Casimir bounds for Ni₇Cu₆ as a 13-site fragment of the honeycomb lattice

Sites 1, 4, 5, 6, 10, 11, 12 are Ni²⁺ (s = 1); sites 2, 3, 7, 8, 9, 13 are Cu²⁺ (s = 1/2). H = Σ J Sᵢ·Sⱼ over 13 bonds (model values, cm⁻¹):
J = 20 on 1–3, 2–5, 3–4, 3–6, 4–7, 5–8, 6–9, 7–8, 7–10, 8–11, 9–10, 9–12, 11–13
Bound E₀, the lowest of its 139,968 energies, by splitting H into solvable pieces.

Bounds are rounded outwards (lower ones down, upper ones up). Gaps, the slack and its shares come from the printed numbers.

If H is a sum of pieces, E₀ is at least the sum of their lowest eigenvalues. S(A) sums the spins on the sites A, so S(A)² = Σ s(s+1) + 2Σ Sᵢ·Sⱼ. Two such spins of sizes a and b, coupled to c (written a ⊗ b → c), have S(A)·S(B) = [c(c+1) − a(a+1) − b(b+1)]/2. Images are under the 4 symmetries generated by (1 12)(3 9)(4 10) and (2 13)(5 11).

Minimizing each bond, E₀ ≥ −12×20×(1/2)×(1 + 1) − 20×(1/2)×(1/2 + 1) = −255. That would need S₃·S(1,4,6) = −3×1 = −3, below its minimum −2.

A star is a site with some of its neighbours. A linear program shares the couplings among stars:
  20 S₃·S(1,4,6) ≥ −20×(1/2)×(3 + 1) = −40; likewise S₉·S(6,10,12)
  20 S₈·S(5,7,11) ≥ −20×(1/2)×(5/2 + 1) = −35
  20 S₇·S(4,10) ≥ −20×(1/2)×(2 + 1) = −30
  20 S₂·S₅ ≥ −20×(1/2)×(1 + 1) = −20; likewise S₁₁·S₁₃
So E₀ ≥ −2×40 − 35 − 30 − 2×20 = −185.

Any state's mean energy bounds E₀ from above. A collinear state with 3, 5, 7, 9, 11 down satisfies every bond and gives −12×10 − 5 = −125. In a coupled state Sᵢ acts as gᵢS(A) (projection theorem), with g = 1 at first. Joining A to B adds the energy K times the product S(A)·S(B), where K = Σ J gᵢgⱼ over the bonds between them:
  Align S(1,6) to 2: g = 1/2.
  Align S(4,10) to 2: g = 1/2.
  S(4,10) with S₇, 2 ⊗ 1/2 → 3/2: product (3.75 − 6 − 0.75)/2 = −1.5, K = 2×20×(1/2) = 20, energy −30; g scales by (6 − 1.5)/3.75 = 6/5 and −1/5.
  S(1,6) with S(4,7,10), 2 ⊗ 3/2 → 7/2: product (15.75 − 6 − 3.75)/2 = 3, K = 0, energy 0; g scales by (6 + 3)/15.75 = 4/7 and 3/7.
  S₂ with S₅, 1/2 ⊗ 1 → 1/2: product (0.75 − 0.75 − 2)/2 = −1, K = 20, energy −20; g scales by (0.75 − 1)/0.75 = −1/3 and 4/3.
  S(1,4,6,7,10) with S₃, 7/2 ⊗ 1/2 → 3: product (12 − 15.75 − 0.75)/2 = −2.25, K = 2×20×(2/7) + 20×(9/35) = 116/7, energy −261/7; g scales by (15.75 − 2.25)/12 = 9/8 and −1/8.
  S₁₁ with S₁₃, 1 ⊗ 1/2 → 1/2: product (0.75 − 2 − 0.75)/2 = −1, K = 20, energy −20; g scales by (2 − 1)/0.75 = 4/3 and −1/3.
  S(2,5) with S(11,13), 1/2 ⊗ 1/2 → 1: product (2 − 0.75 − 0.75)/2 = 0.25, K = 0, energy 0; g scales by 1/2 and 1/2.
  S(1,3,4,6,7,10) with S₁₂, 3 ⊗ 1 → 4: product (20 − 12 − 2)/2 = 3, K = 0, energy 0; g scales by (12 + 3)/20 = 3/4 and 1/4.
  S(1,3,4,6,7,10,12) with S₉, 4 ⊗ 1/2 → 7/2: product (15.75 − 20 − 0.75)/2 = −2.5, K = 20×(27/112) + 20×(243/1120) + 20×(1/4) = 793/56, energy −3965/112; g scales by (20 − 2.5)/15.75 = 10/9 and −1/9.
  S(2,5,11,13) with S₈, 1 ⊗ 1/2 → 1/2: product (0.75 − 2 − 0.75)/2 = −1, K = 2×20×(2/3) = 80/3, energy −80/3; g scales by (2 − 1)/0.75 = 4/3 and −1/3.
  S(1,3,4,6,7,9,10,12) with S(2,5,8,11,13), 7/2 ⊗ 1/2 → 3: product (12 − 15.75 − 0.75)/2 = −2.25, K = 20×(−1/3)×(−9/112) = 15/28, energy −135/112.
So E₀ ≤ −30 − 2×20 − 261/7 − 3965/112 − 80/3 − 135/112 = −14327/84, with S = 3.

method | certified E₀ | relative gap to −178.20
13 bonds | ≥ −255.00 | 43%
+ 21 stars | ≥ −185.00 | 3.8%
+ mixtures of S(A)², S(B)², S(A)·S(B) on pairs, ≤ 6 connected sites, stars or bicliques (0.2 s) | ≥ −185.00 | 3.8%
SDP, ⟨O†O⟩ ≥ 0 for O linear in the spins (37 moments, <0.1 s) | ≥ −308.94 | 73%
SDP, O quadratic (920 moments, 0.8 s) | ≥ −178.79 | 0.33%
collinear | ≤ −125.00 | 30%
coupled | ≤ −170.55 | 4.3%
matrix-product state (53 multiplets kept, S = 3, 0.9 s) | ≤ −178.20 | 0

Uncertified ⟨Sᵢ·Sⱼ⟩, averaged over images, in the matrix-product state (coupled state in brackets): −0.684 (−0.634) on 1–3, −0.984 (−1.000) on 2–5, −0.637 (−0.560) on 3–4, −0.643 (−0.623) on 3–6, −0.719 (−0.750) on 4–7, −0.689 (−0.667) on 5–8, −0.199 (−0.060) on 7–8. The last split's slack, −178.2 + 185 = 6.8, divides among its pieces by how far their means in that state (from unrounded correlations) exceed their minima:
piece | mean | minimum | share with images
20 S₈·S(5,7,11) | −31.56 | −35 | 51%
20 S₃·S(1,4,6) | −39.28 | −40 | 21%
20 S₇·S(4,10) | −28.75 | −30 | 18%
20 S₂·S₅ | −19.67 | −20 | 10%